A moment hierarchy for spins 3/2 on a ring of 3 diamonds

All 9 sites have spin s = 3/2. H = Σ J Sᵢ·Sⱼ over 15 bonds:
J = 1 on 1–2, 1–3, 1–8, 1–9, 2–3, 2–4, 3–4, 4–5, 4–6, 5–6, 5–7, 6–7, 7–8, 7–9, 8–9
It has 262,144 states and 48 site symmetries. Enclose its ground-state energy E₀.

Bounds are rounded outwards (lower ones down, upper ones up). Gaps and percentages come from the printed bounds.

Luttinger–Tisza. As a matrix, J + diag(μ) ⪰ 0 for μ = 4 on {1,4,7} and 1 on {2,3,5,6,8,9}. Then H + ½Σ μSᵢ² is a sum of squares, and E₀ ≥ −½Σ μ s(s+1) = −½(3×4×3.75 + 6×1×3.75) ≥ −33.750. With s² instead, unentangled states have ⟨H⟩ ≥ −20.250.

Or split H into solvable pieces and their symmetry images, and add up the minima. S(A) sums the spins on the sites A:
  0.5 S₁·S(2,3,8,9) ≥ −0.5×(3/2)×(6 + 1) = −5.25; likewise S₄·S(2,3,5,6) and S₇·S(5,6,8,9)
  0.25 S(1,2,3)² ≥ 0.25×(1/2)×(3/2) = 0.1875; likewise S(1,8,9)², S(2,3,4)², S(4,5,6)², S(5,6,7)² and S(7,8,9)²
Pairs in several pieces get their full J: 2×0.5 = 1 on 1–2, 2–3 (and pairs equivalent by symmetry). Subtract the squares' s(s+1) terms, 4.5×3.75 = 16.875. So E₀ ≥ −3×5.25 + 6×0.1875 − 16.875 = −31.5. Luttinger–Tisza's optimum would make 0.5 S₁·S(2,3,8,9) ≈ −7.5, below its minimum.

From above, couple spins of sizes a and b to c (a ⊗ b → c), step by step. In a coupled state Sᵢ acts as gᵢS(A) (projection theorem), with g = 1 at first. Joining A to B adds the energy K times the product S(A)·S(B), where K = Σ J gᵢgⱼ over the bonds between them:
  Align S(1,7) to 3: g = 1/2.
  Align S(8,9) to 3: g = 1/2, inner bonds 1×2.25 = 2.25.
  S₅ with S₆, 3/2 ⊗ 3/2 → 2: product (6 − 3.75 − 3.75)/2 = −0.75, K = 1, energy −0.75; g scales by 1/2 and 1/2.
  S₂ with S₃, 3/2 ⊗ 3/2 → 2: product (6 − 3.75 − 3.75)/2 = −0.75, K = 1, energy −0.75; g scales by 1/2 and 1/2.
  S(2,3) with S(5,6), 2 ⊗ 2 → 4: product (20 − 6 − 6)/2 = 4, K = 0, energy 0; g scales by 1/2 and 1/2.
  S(2,3,5,6) with S₄, 4 ⊗ 3/2 → 5/2: product (8.75 − 20 − 3.75)/2 = −7.5, K = 4×1×(1/4) = 1, energy −7.5; g scales by (20 − 7.5)/8.75 = 10/7 and −3/7.
  S(2…6) with S(8,9), 5/2 ⊗ 3 → 11/2: product (35.75 − 8.75 − 12)/2 = 7.5, K = 0, energy 0; g scales by (8.75 + 7.5)/35.75 = 5/11 and 6/11.
  S(1,7) with S(2…6,8,9), 3 ⊗ 11/2 → 5/2: product (8.75 − 12 − 35.75)/2 = −19.5, K = 4×1×(25/154)×(1/2) + 4×1×(3/11)×(1/2) = 67/77, energy −2613/154.
So E₀ ≤ 2.25 − 2×0.75 − 7.5 − 2613/154 = −7305/308, with S = 5/2.

Matrix-product states of spin 9/2 keeping 10 and 28 multiplets (0.7 s) certify E₀ ≤ −24.352 and −24.354. From below, minimize ⟨H⟩ over moments that obey ⟨O†O⟩ ≥ 0 for O in a growing span of operators, and two commutator conditions that any ground state meets. Quadratics are Sᵢ·Sⱼ, Sᵢ×Sⱼ and the symmetric traceless tensors SᵢᵃSⱼᵇ (also with i = j). Gaps are relative to the best trial energy, −24.354:
  the identity and the 9 spins, which is Luttinger–Tisza with the best μ (5 moments, <0.1 s): E₀ ≥ −33.750, gap 39%
  + quadratics on the 15 bonds (34 moments, <0.1 s): E₀ ≥ −25.311, gap 3.9%
  + quadratics on 30 pairs within distance 2 (51 moments, <0.1 s): E₀ ≥ −24.919, gap 2.3%
  + quadratics on all 36 pairs (52 moments, <0.1 s): E₀ ≥ −24.874, gap 2.1%
  + ⟨[H, Sᵢ·Sⱼ×Sₖ]⟩ = 0 (52 moments, <0.1 s): E₀ ≥ −24.863, gap 2.1%
  + ⟨[O†, [H, O]]⟩ ≥ 0 (52 moments, 0.1 s): E₀ ≥ −24.831, gap 2.0%
  + Sᵢ(Sⱼ·Sₖ) and Sᵢ·Sⱼ×Sₖ on connected sites (192 moments, 0.3 s): E₀ ≥ −24.686, gap 1.4%
So −2.7429 ≤ E₀/9 ≤ −2.7060. Entanglement gains at least −20.25 + 24.354 = 4.104, and the enclosure's width, 0.332, is 8.1% of that.

The quadratics gain 8.876 in reaching −24.874. That bound falls to −25.757 (10% of the gain lost) without Sᵢ·Sⱼ, falls to −30.210 (60% of the gain lost) without Sᵢ×Sⱼ and falls to −24.890 (under 1% of the gain lost) without the tensors.

Uncertified mean ⟨Sᵢ·Sⱼ⟩ in the last relaxation (trial state in brackets):
  distance 1: −2.24 (−2.59) on 12 pairs like 1–2, 0.74 (2.25) on 3 pairs like 2–3
  distance 2: 2.05 (2.06) on 3 pairs like 1–4, 1.53 (2.16) on 12 pairs like 2–5
  distance 3: −1.71 (−2.04) on 6 pairs like 1–5
The pieces' gap of 29% arises as the trial state's unrounded correlations give 0.5 S₁·S(2,3,8,9) ≈ −5.18 against −5.25 and 0.25 S(1,2,3)² ≈ 1.3 against 0.1875.

With ⟨H⟩ at most the trial energy, quadratics and commutators certify that in any ground state ⟨Sᵢ·Sⱼ⟩, averaged over the 3 pairs like 2–3, is in [−0.83, 2.25], which leaves its sign open. Likewise 3.6 ≤ S(S+1) ≤ 24.9, so the total spin is between 3/2 and 9/2.